Building the Kantorovich potential of three electrons on 8 sites of a simple cubic lattice

A finite lattice model has three electrons, at most one per site. The sites are A (1,3,0), B (1,0,1), C (0,1,1), D (1,1,1), E (2,1,1), F (1,2,1), G (1,3,1), H (3,3,1). The Coulomb pair energy 36/r is rounded to w = 36, 25, 18, 16, 15, 13, 12, 11, 10 at squared distances r² = 1, 2, 4, 5, 6, 8, 9, 10, 13. The mean occupations are ρ = A 0.2, B 0.4, C 0.8, D 0.6, E 0.2, F 0.4, G 0.2, H 0.2. A plan is a mixture of configurations (lists of occupied sites) with these means, and V is the least mean repulsion of any plan. No quantum state with these occupations has less.

The pair energies are
   B  C  D  E  F  G  H
A 11 15 16 15 25 36 16
B    25 36 25 18 12 10
C       36 18 25 16 10
D          36 36 18 13
E             25 16 16
F                36 16
G                   18

Given any potential u on the sites, call a configuration's repulsion minus its sum of u its net energy. If c is the lowest of the 56 net energies, averaging gives V ≥ c + Σ u_i ρ_i. Start from the Fermi–Amaldi potential, 2/3 of Σ_{j≠i} w_ij ρ_j, rounded: u = A 33, B 40, C 36, D 49, E 44, F 46, G 38, H 24. The lowest is BEG, with c = 53 − 40 − 44 − 38 = −69, so V ≥ −69 + 120.4 = 51.4.

If every lowest configuration has at most k electrons in a set S, but ρ(S) > k, raising u on S by δ gains δ(ρ(S) − k), until a fuller configuration ties. Each step scans many sets for an S with a large gain. It lists the configurations that are lowest, then one that ties with them soonest and its present net energy.
1. S = BCD has ρ = 1.8 but gets 1 from BEG. BCG has 2 there, at 53 − 40 − 36 − 38 = −61, so δ = 8. Now u = (33, 48, 44, 57, 44, 46, 38, 24), c = −77, V ≥ 57.8.
2. S = CDF has ρ = 1.8 but gets at most 1 from BCG, BDG, BEG. BCF has 2 there, at 68 − 48 − 44 − 46 = −70, so δ = 7. Now u = (33, 48, 51, 64, 44, 53, 38, 24), c = −84, V ≥ 63.4.
3. S = DEFH has ρ = 1.4 but gets at most 1 from BCF, BCG, BDG. BFH has 2 there, at 44 − 48 − 53 − 24 = −81, so δ = 3. Now u = (33, 48, 51, 67, 47, 56, 38, 27), c = −87, V ≥ 64.6.
4. S = ACDE has ρ = 1.8 but gets at most 1 from BCF, BDG, BFH. CDG has 2 there, at 70 − 51 − 67 − 38 = −86, so δ = 1. Now u = (34, 48, 52, 68, 48, 56, 38, 27), c = −88, V ≥ 65.4.
5. S = A has ρ = 0.2 but gets none from BCF, BDG, CDG, CDH, CEF, CEG. ABD has 1 there, at 63 − 34 − 48 − 68 = −87, so δ = 1. Now u = (35, 48, 52, 68, 48, 56, 38, 27), c = −88, V ≥ 65.6.

The lowest configurations can now be mixed into ρ, and such a plan attains the bound:
probability | configuration | repulsion | sum of u
0.2 | ABD | 11 + 16 + 36 = 63 | 151
0.2 | BCF | 25 + 18 + 25 = 68 | 156
0.2 | CDG | 36 + 16 + 18 = 70 | 158
0.2 | CDH | 36 + 10 + 13 = 59 | 147
0.2 | CEF | 18 + 25 + 25 = 68 | 156
Hence V = 0.2·63 + 0.2·68 + 0.2·70 + 0.2·59 + 0.2·68 = 65.6, which is 24.72 below the mean field, Σ_{i<j} w_ij ρ_i ρ_j = 90.32. Relative to that 24.72, the gap was 57% initially, 32% after step 1, 4.0% after step 3 and 0.81% after step 4.

Other starting points would have given:
trial potential | u, rounded | lowest | V ≥ | gap
zero | 0, 0, 0, 0, 0, 0, 0, 0 | ABH | 37 | 116%
the Hartree potential Σ_{j≠i} w_ij ρ_j | 49, 60, 53, 74, 65, 69, 57, 36 | BEG | 50.8 | 60%
the potential of ρ less the one unit of charge nearest the site (its own first) | 29, 39, 46, 60, 39, 48, 32, 23 | CDH | 62.2 | 14%